Closed-walk bounds for the Γ-matrix Kitaev model on a four-coordinated tetragonal net, K = (1, 3, 3)

Spins 3/2, each with five anticommuting Hermitian matrices Γ that square to 1, sit on an infinite four-coordinated tetragonal net. Its 3D cell has eight sites (A1 to A8), and A5(−1,0,−1) is A5 shifted by (−1,0,−1) cells. Each cell's 16 bonds form three symmetry classes:
class 1, K₁ = 1: A1–A3, A1–A6, A2–A4, A2–A5, A3–A7, A4–A8, A5–A8, A6–A7 (making squares)
class 2, K₂ = 3: A1–A2, A3–A5(−1,0,−1), A4–A6(1,0,1), A7–A8 (making dimers)
class 3, K₃ = 3: A1–A4(0,1,0), A2–A3(1,0,0), A5–A7(1,1,1), A6–A8(0,0,−1) (making dimers)
A site uses a different Γ for each of its bonds in H = Σ K ΓᵢΓⱼ. Bound the ground-state energy per site, e, without assuming a flux sector.

Bounds are rounded outwards (lower ones down, upper ones up). Gaps come from the printed bounds.

Kitaev's mapping turns H into free Majorana fermions with conserved bond signs uᵢⱼ = −uⱼᵢ = ±1. For the best signs, e = −⟨|ε|⟩/2, averaged over the eigenvalues ε of Mᵢⱼ = iKuᵢⱼ. Row sums show |ε| ≤ 8. The moments μₙ = ⟨εⁿ⟩ count closed walks, and odd loops cancel against their reverses. Let w₁, w₂, w₃, w₄ be the mean product of iu around these loops, from −1 (π flux) to 1:
w₁: A1–A3–A7–A6, two squares a cell
w₂: A1–A2–A3(1,0,0)–A5(0,0,−1)–A8(0,0,−1)–A6, four hexagons a cell
w₃: A1–A2–A4–A8–A7–A3, four hexagons a cell
w₄: A1–A2–A5–A8–A7–A3, four hexagons a cell
With ΣK² = 20 at A1,
  μ₂ = 20
  μ₄ = 636 + 2w₁
  μ₆ = 23240 + 228w₁ + 486w₂ + 54w₃ + 54w₄
  μ₈ = 912366 + 17912w₁ + 53136w₂ + 7056w₃ + 7056w₄ + 23166v
where −1 ≤ v ≤ 1 averages the 31 further loops a cell that 8 steps can trace.

Cauchy–Schwarz gives e ≥ −√μ₂/2 ≥ −2.2361. An even polynomial that touches t = |ε| from above at 3 and 6 uses more:
  32076 + 6075t² − 108t⁴ + t⁶ − 26244t = (t − 3)²(t − 6)²(99 + 18t + t²) ≥ 0.
Averaging gives 26244⟨|ε|⟩ ≤ 108128 + 12w₁ + 486w₂ + 54w₃ + 54w₄, which is at most 108734, at w₁ = 1, w₂ = 1, w₃ = 1 and w₄ = 1. So e ≥ −54367/26244 > −2.0716.

For a trial sector, take u = 1 along each bond as listed, but −1 on A1–A6 and A4–A8, repeated in every cell. Then w₁ = −1, w₂ = 1, w₃ = −1 and w₄ = 1, and this sector has μ₄ = 634 and μ₆ = 23498. Hölder's inequality gives e ≤ −√(μ₂³/μ₄)/2 ≤ −1.7761, and polynomials under |ε| of degree 8, 12 and 32 give −1.9627, −2.0258 and −2.0470. An uncertified band sum is −2.0476.

Any even polynomial above |ε| on [0, 8] bounds e from below once every loop is given its worst flux. A linear program picks one of each degree, and Sturm's theorem checks it. The last two columns describe the uncertified optimum, and like the gap they use the loop relations.
degree | loop types | e ≥ | with loop relations | relative gap to −2.0470 | touches at t | w₁, w₂, w₃, w₄
2 | 0 | −2.2361 | −2.2361 | 9.2% | 4.5 | –
4 | 1 | −2.1406 | −2.1406 | 4.6% | 3.8, 8.0 | −1
6 | 4 | −2.0692 | −2.0692 | 1.1% | 2.8, 6.3 | 1, 1, 1, 1
8 | 10 | −2.0614 | −2.0594 | 0.61% | 2.6, 6.0, 8.0 | −1, 1, −1, 1
10 | 34 | −2.0546 | −2.0518 | 0.23% | 2.3, 5.1, 6.6 | −0.95, 1, −0.95, 1
12 | 166 | −2.0546 | −2.0508 | 0.19% | 2.3, 4.8, 6.5, 8.0 | −1, 1, −1, 1
Loops of types 1 and 3 merge into one of type 4, whose sign is their product. That relation requires −w₁ + w₃ + w₄ ≤ 1. Without the relations, the optimum at degree 8 has w₁ = −1, w₃ = 1 and w₄ = 1, which makes the left side 3.

The best lower bound is the table's entry for degree 12 with loop relations, from a separate polynomial that isn't printed. So −2.0508 ≤ e ≤ −2.0470. At degree 12 with the loop relations, w₂ ≤ 0.68 would force e ≥ −2.0469, so over 84% of those hexagons have zero flux. The 0.0038 between the bounds is too wide for this energy argument to fix the sign of w₁ or w₃. Only w₁, w₂ and w₃ were tested in this way.